A ladder of bounds on the lowest ¹A₁, ³A₁ and ³B₂ levels of LiHe₂H⁶⁺ (T shape, R = 1.25 bohr)

Two electrons move in the continuum around fixed nuclei: He(1), He(2) and Li are each a distance R from H, with He(1) and He(2) opposite and Li at right angles to them, where R = 1.25. In atomic units Ĥ = h₁ + h₂ + 1/r₁₂, with h = −∇²/2 − 1/r_H − 2/r_He(1) − 2/r_He(2) − 3/r_Li. Energies omit the nuclear repulsion, 2·2/1.25 + 3/1.25 + 2·6/1.7678 + 4/2.5 ≈ 13.988. The point group is C2v, with H at (0, 0, −0.47), He(1) at (0, 1.25, −0.47), He(2) at (0, −1.25, −0.47) and Li at (0, 0, 0.78). In each of the sectors ¹A₁ (totally symmetric), ³A₁ and ³B₂ (transforming like y), the levels are E₀ ≤ E₁ ≤ …, with each multiplet counted once. Enclose E₀.

Bounds are rounded outwards (lower ones and ρ down, upper ones up). Percentage gaps come from the printed numbers.

The simplest bound unites the centres. With the hydrogen-like g_A = −∇²/2 − 8/r_A, h = (1/8)g_H + (1/4)g_He(1) + (1/4)g_He(2) + (3/8)g_Li, so dropping the repulsion and filling each g's shells gives at least −64 for singlets (1s²) and −40 for triplets (1s 2s). The states of h below −1.51 are counted by the eigenvalues above 1 of its Birman–Schwinger kernel. Expanding that in 2024 Sturmians, with a bound on the rest, shows that eigenvalue number 29 is at most 0.971, so there are only 28: 12×a₁ + 7×b₂ + 6×b₁ + 3×a₂. Gaussian orbitals |i⟩ approximate those, and 2×b₁ + 5×a₁ + 3×b₂ + a₂ more allow for correlation. Bounds on their residuals prove h ≥ Σ eᵢ|i⟩⟨i| − 1.51(1 − P), where P projects on all 39. These are the main ones used below, with their radius about the centre of charge, their mean inverse distance from each kind of centre (which shows where they sit) and their e:

orbital | √⟨r²⟩ | ⟨1/r_H⟩ | ⟨1/r_He(1)⟩ | ⟨1/r_Li⟩ | e
1a₁ | 0.906 | 0.89 | 0.60 | 2.87 | −7.654
2a₁ | 1.20 | 1.24 | 1.04 | 0.95 | −5.658
1b₂ | 1.39 | 0.85 | 1.25 | 0.65 | −5.304
3a₁ | 1.44 | 1.22 | 0.99 | 0.72 | −4.047
2b₂ | 1.6 | 0.65 | 0.69 | 0.91 | −3.456
4a₁ | 1.7 | 0.81 | 0.64 | 0.79 | −3.218
5a₁ | 1.9 | 0.55 | 0.52 | 0.87 | −3.138
3b₂ | 2.4 | 0.57 | 0.57 | 0.50 | −2.571

¹A₁ has 17·18/2 (a₁⊗a₁) + 10·11/2 (b₂⊗b₂) + 8·9/2 (b₁⊗b₁) + 4·5/2 (a₂⊗a₂) = 254 configurations. ³A₁ has 17·16/2 (a₁⊗a₁) + 10·9/2 (b₂⊗b₂) + 8·7/2 (b₁⊗b₁) + 4·3/2 (a₂⊗a₂) = 215 configurations. ³B₂ has 17·10 (a₁⊗b₂) + 8·4 (b₁⊗a₂) = 202 configurations. Without repulsion a configuration has its bare energy, the sum of its e. A state with an electron outside P is only known to lie above −7.654 − 1.51 = −9.164, a ceiling on every bound from these orbitals. Bazley's projection restores part of the repulsion: by Cauchy–Schwarz, 1/r₁₂ is at least the operator that is (Q r₁₂ Q)⁻¹ on a set Q of configurations and 0 elsewhere, so that replacement lowers every level.

Alone in Q, a configuration is lifted by 1/⟨r₁₂⟩, which is less than its true ⟨1/r₁₂⟩, while the others stay at their bare energies. The lowest few are:

sector | configuration | bare | ⟨r₁₂⟩ | bare + 1/⟨r₁₂⟩ | ⟨1/r₁₂⟩
¹A₁ | (1a₁)² | −7.654 − 7.654 = −15.308 | 0.7792 | −14.02 | 1.78
¹A₁ | 1a₁ 2a₁ | −7.654 − 5.658 = −13.312 | 1.452 | −12.62 | 0.958
¹A₁ | 1a₁ 3a₁ | −7.654 − 4.047 = −11.701 | 1.639 | −11.09 | 0.782
¹A₁ | (2a₁)² | −5.658 − 5.658 = −11.316 | 1.485 | −10.64 | 0.912
³A₁ | 1a₁ 2a₁ | −7.654 − 5.658 = −13.312 | 1.612 | −12.69 | 0.698
³A₁ | 1a₁ 3a₁ | −7.654 − 4.047 = −11.701 | 1.696 | −11.11 | 0.683
³A₁ | 1a₁ 4a₁ | −7.654 − 3.218 = −10.872 | 1.929 | −10.35 | 0.642
³A₁ | 1a₁ 5a₁ | −7.654 − 3.138 = −10.792 | 1.748 | −10.22 | 0.668
³B₂ | 1a₁ 1b₂ | −7.654 − 5.304 = −12.958 | 1.738 | −12.38 | 0.639
³B₂ | 1a₁ 2b₂ | −7.654 − 3.456 = −11.110 | 1.556 | −10.47 | 0.781
³B₂ | 2a₁ 1b₂ | −5.658 − 5.304 = −10.962 | 2.043 | −10.47 | 0.551
³B₂ | 1a₁ 3b₂ | −7.654 − 2.571 = −10.225 | 2.412 | −9.81 | 0.491

With Q made of all configurations of the lowest orbitals (38 s in all), each sector's first two levels are bounded as follows:

orbitals | size of Q in ¹A₁ | E₀ ≥ | E₁ ≥ | size of Q in ³A₁ | E₀ ≥ | E₁ ≥ | size of Q in ³B₂ | E₀ ≥ | E₁ ≥
1 | 1 | −14.025 | −13.312 | 0 | −13.312 | −11.701 | 0 | −12.958 | −11.110
2 | 3 | −13.988 | −12.552 | 1 | −12.692 | −11.701 | 0 | −12.958 | −11.110
3 | 4 | −13.986 | −12.545 | 1 | −12.692 | −11.701 | 2 | −12.383 | −11.110
4 | 7 | −13.982 | −12.530 | 3 | −12.683 | −11.098 | 3 | −12.378 | −11.110
6 | 10 | −13.975 | −12.529 | 4 | −12.681 | −11.098 | 6 | −12.365 | −10.471
9 | 20 | −13.942 | −12.492 | 11 | −12.663 | −11.091 | 11 | −12.363 | −10.467
13 | 38 | −13.936 | −12.486 | 25 | −12.660 | −11.086 | 23 | −12.354 | −10.462
28 | 133 | −13.921 | −12.473 | 105 | −12.654 | −11.072 | 102 | −12.349 | −10.451
33 | 184 | −13.909 | −12.467 | 151 | −12.651 | −11.058 | 147 | −12.345 | −10.446
39 | 254 | −13.835 | −12.422 | 215 | −12.640 | −11.048 | 202 | −12.341 | −10.442

For a normalized ψ of K symmetrized correlated Gaussians, λ = ⟨Ĥ⟩ is an upper bound and r = (Ĥ − λ)ψ is the residual. If λ < ρ ≤ E₁, then (Ĥ − E₀)(Ĥ − ρ) ≥ 0, which gives Temple's E₀ ≥ λ − ‖r‖²/(ρ − λ). Even with half its kinetic energy, h is certified to stay above −14. So with T the electrons' kinetic energy and any s > 0, Ĥ + c ≥ (T + s)/2 for c = 28 + s/2. Dividing the product by Ĥ + c discounts the residual's short wavelengths, and gives the weighted bound E₀ ≥ λ − μ(ρ + c)/(ρ − λ) for a certified μ ≥ 2⟨r|(T + s)⁻¹|r⟩. Both norms are rounded up far enough to cover the rounding of λ.

¹A₁ has ρ = −12.422, s = 5 and c = 30.5:

K | λ | ‖r‖² | μ | Temple's bound | weighted bound | seconds
4 | −13.597 | 24.2 | 0.204 | −34.2 | −16.736 | 0.3
8 | −13.685 | 15.6 | 0.0852 | −26.1 | −14.905 | 0.6
16 | −13.716 | 10.3 | 0.0222 | −21.68 | −14.027 | 1.3
32 | −13.7251 | 4.05 | 0.00409 | −16.84 | −13.7819 | 3.4
64 | −13.72664 | 2.11 | 0.000506 | −15.35 | −13.73366 | 8.8
128 | −13.726821 | 0.809 | 5.12×10⁻⁵ | −14.347 | −13.727531 | 26
256 | −13.7268385 | 0.347 | 6.15×10⁻⁶ | −13.993 | −13.7269238 | 89

In the last row ρ − λ = 1.3048385, so the weighted bound subtracts 6.15×10⁻⁶·18.078/1.3048385 ≤ 0.0000853.

³A₁ has ρ = −11.048, s = 5 and c = 30.5:

K | λ | ‖r‖² | μ | Temple's bound | weighted bound | seconds
4 | −12.500 | 20.4 | 0.193 | −26.6 | −15.086 | 0.2
8 | −12.583 | 13.8 | 0.0706 | −21.58 | −13.478 | 0.5
16 | −12.614 | 8.61 | 0.0214 | −18.12 | −12.880 | 1.0
32 | −12.6233 | 4.45 | 0.00432 | −15.45 | −12.6767 | 2.4
64 | −12.62508 | 2.05 | 0.000577 | −13.93 | −12.63220 | 7.4
128 | −12.625295 | 0.732 | 6.56×10⁻⁵ | −13.090 | −12.626105 | 23
256 | −12.625316 | 0.327 | 1.17×10⁻⁵ | −12.833 | −12.625461 | 80

In the last row ρ − λ = 1.577316, so the weighted bound subtracts 1.17×10⁻⁵·19.452/1.577316 ≤ 0.000145.

³B₂ has ρ = −10.442, s = 5 and c = 30.5:

K | λ | ‖r‖² | μ | Temple's bound | weighted bound | seconds
4 | −12.202 | 21.1 | 0.200 | −24.2 | −14.482 | 0.2
8 | −12.284 | 13.1 | 0.0674 | −19.40 | −13.018 | 0.6
16 | −12.315 | 7.41 | 0.0172 | −16.28 | −12.500 | 1.4
32 | −12.3226 | 3.29 | 0.00342 | −14.08 | −12.3591 | 2.9
64 | −12.32398 | 1.65 | 0.000472 | −13.201 | −12.32902 | 8.4
128 | −12.324156 | 0.597 | 5.40×10⁻⁵ | −12.642 | −12.324732 | 25
256 | −12.3241751 | 0.302 | 7.65×10⁻⁶ | −12.485 | −12.3242567 | 91

In the last row ρ − λ = 1.8821751, so the weighted bound subtracts 7.65×10⁻⁶·20.058/1.8821751 ≤ 0.0000816.

Here are the lower bounds together. In brackets is each one's gap to the best upper bound, relative to the ionization energy (the ion's ground energy, from a separate trial function, less this level's upper bound: −7.650 + 13.726 = 6.076 for ¹A₁, −7.650 + 12.625 = 4.975 for ³A₁, −7.650 + 12.324 = 4.674 for ³B₂).

method | ¹A₁ | ³A₁ | ³B₂
united centres | −64 (827%) | −40 (550%) | −40 (592%)
bare | −15.308 (26%) | −13.312 (14%) | −12.958 (14%)
Bazley, one configuration | −14.025 (4.9%) | −12.692 (1.3%) | −12.383 (1.3%)
Bazley, 39 orbitals | −13.835 (1.8%) | −12.640 (0.30%) | −12.341 (0.36%)
Temple | −13.993 (4.4%) | −12.833 (4.2%) | −12.485 (3.4%)
weighted | −13.7269238 (0.0014%) | −12.625461 (0.0029%) | −12.3242567 (0.0017%)
E₀ ∈ | [−13.7269238, −13.7268385] | [−12.625461, −12.625316] | [−12.3242567, −12.3241751]

³A₁ − ¹A₁ is in [1.1013775, 1.1016078], and the first row whose bound on ³A₁ proves that order is "bare". ³B₂ − ¹A₁ is in [1.4025818, 1.4027487], and the first row whose bound on ³B₂ proves that order is "bare". Adding at least 13.988 for the centres puts ¹A₁ above 0.261, at least 7.483 above separated ground-state Li⁺ + He²⁺ + He²⁺ + H⁺ (at most −(3 − 5/16)² ≤ −7.222, by a screened 1s² trial function). Adding at least 13.988 for the centres puts ³A₁ above 1.362, at least 7.862 above separated ground-state Li²⁺ + He⁺ + He²⁺ + H⁺ (−9/2 − 2 = −6.5). The lowest triplet is ³A₁, as the same methods give ³B₂ ≥ −12.3242567, ³B₁ ≥ −10.873 and ³A₂ ≥ −9.991. The last trial functions have these means, which are not bounds (Σ runs over the electrons, and equivalent centres are averaged):

state | kinetic energy | r₁₂ | 1/r₁₂ | Σ1/r_H | Σ1/r_He(1) | Σ1/r_Li
¹A₁ | 6.571 | 1.01 | 1.364 | 1.915 | 1.290 | 4.862
³A₁ | 6.720 | 1.69 | 0.659 | 2.052 | 1.675 | 3.751
³B₂ | 6.681 | 1.80 | 0.610 | 1.717 | 1.868 | 3.476